Temple and Schur bounds for Fe₄ as a sulfide-bridged cubane

Sites 1, 2, 4 are Fe²⁺ (s = 2); site 3 is Fe³⁺ (s = 5/2). H = Σ J Sᵢ·Sⱼ over 6 bonds (model values, cm⁻¹):
J = 200 on 1–3, 3–4
J = 170 on 2–3
J = 60 on 1–4
J = 50 on 1–2, 2–4
Bound E(S), the lowest energy of total spin S, and find the ground state's spin.

Bounds are rounded outwards (lower ones down, upper ones up), and the squared elements w and the terms of Schur's sum are rounded up. Errors and differences come from the printed numbers.

With S(…) summing spins, H is H₀ = 60 S₁·S₄ + 50 S(1,4)·S₂ + 200 S(1,2,4)·S₃ plus V = −30 S₂·S₃. If S(1,4) and S(1,2,4) have spins a and b, H₀ has Kambe's levels ε = 5 a(a+1) − 75 b(b+1) + 100 S(S+1) − 1385. Also −30 S₂·S₃ ≥ −30×2×(5/2) = −150.

By Weyl, a sector's nth level is at least its nth ε − 150; ρ is this bound for n = 2. Its first Kambe state has ⟨H⟩ = η ≥ E, where each bond of V adds J × projection factors × the dot product of the groups it joins. V's squared elements w to other states follow from 6j symbols, and only nonzero ones are listed. Temple gives E ≥ η − Σw/(ρ − η) if η < ρ. The Schur complement gives E ≥ L if L < ρ and Σ w/(ε − 150 − L) ≤ η − L.

S = 7/2, 18 multiplets: (a, b) = (4, 6) at ε = −2860, (3, 5) at −2000, (4, 5) at −1960, (2, 4) at −1280, …
  η = −2860 − 30×(1/3)×(−35/2) = −2685, and ρ = −2150.
  To (4, 5) at −1960: w = 30²×455/198 < 2069
  Temple: E ≥ −2685 − 2069/535 ≥ −2688.87.
  Schur: L = −2688.58 works, as 2069/578.58 ≤ 3.576 ≤ 3.58.

S = 5/2, 18 multiplets: (a, b) = (3, 5) at ε = −2700, (4, 5) at −2660, (2, 4) at −1980, (3, 4) at −1950, …
  η = −2700 − 30×(2/5)×(−15) = −2520, and ρ = −2810.
  To (3, 4) at −1950: w = 30²×11/6 = 1650
  Temple fails, as η ≥ ρ.
  Schur: L = −2810.01 works, as 1650/710.01 ≤ 2.324 ≤ 290.01. Only L < ρ stops L from rising, although V doesn't couple the first state to the second.

S = 3/2, 15 multiplets: (a, b) = (2, 4) at ε = −2480, (3, 4) at −2450, (4, 4) at −2410, (1, 3) at −1900, …
  η = −2480 − 30×(1/2)×(−25/2) = −2292.5, and ρ = −2600.
  To (2, 3) at −1880: w = 30²×135/112 < 1085
  Temple fails, as η ≥ ρ.
  Schur: L = −2600.01 works, as 1085/570.01 ≤ 1.904 ≤ 307.51. Only L < ρ stops L from rising, although V doesn't couple the first state to the second.

Diagonalization certifies −2687.5373 ≤ E(7/2) ≤ −2687.5372. Errors from that upper end, relative to η − E ≈ −2685 + 2687.5372 = 2.5372, with Schur and Ritz keeping the lowest Kambe states exactly:
  Weyl: ≥ −3010 (12709%)
  Temple: ≥ −2688.87 (53%)
  1 to 2 states: ≥ −2688.58 (41%), ≤ −2685 (100%)
  3 to 5 states: ≥ −2687.5390 (0.071%), ≤ −2687.523 (0.56%)
  9 states: ≥ −2687.5373 (<0.01%), ≤ −2687.5371 (<0.01%)

For other spins Weyl gives E(1/2) ≥ −2350 from (1, 3), E(9/2) ≥ −2110 from (4, 6), E(11/2) ≥ −1010 from (4, 6), and no less for the rest. That leaves S = 5/2 and 7/2 open. With every sector diagonalized, E(7/2) ≤ −2687.5372 and any other spin has E ≥ −2544.675, so 7/2 is lowest, by at least 142.8622 cm⁻¹.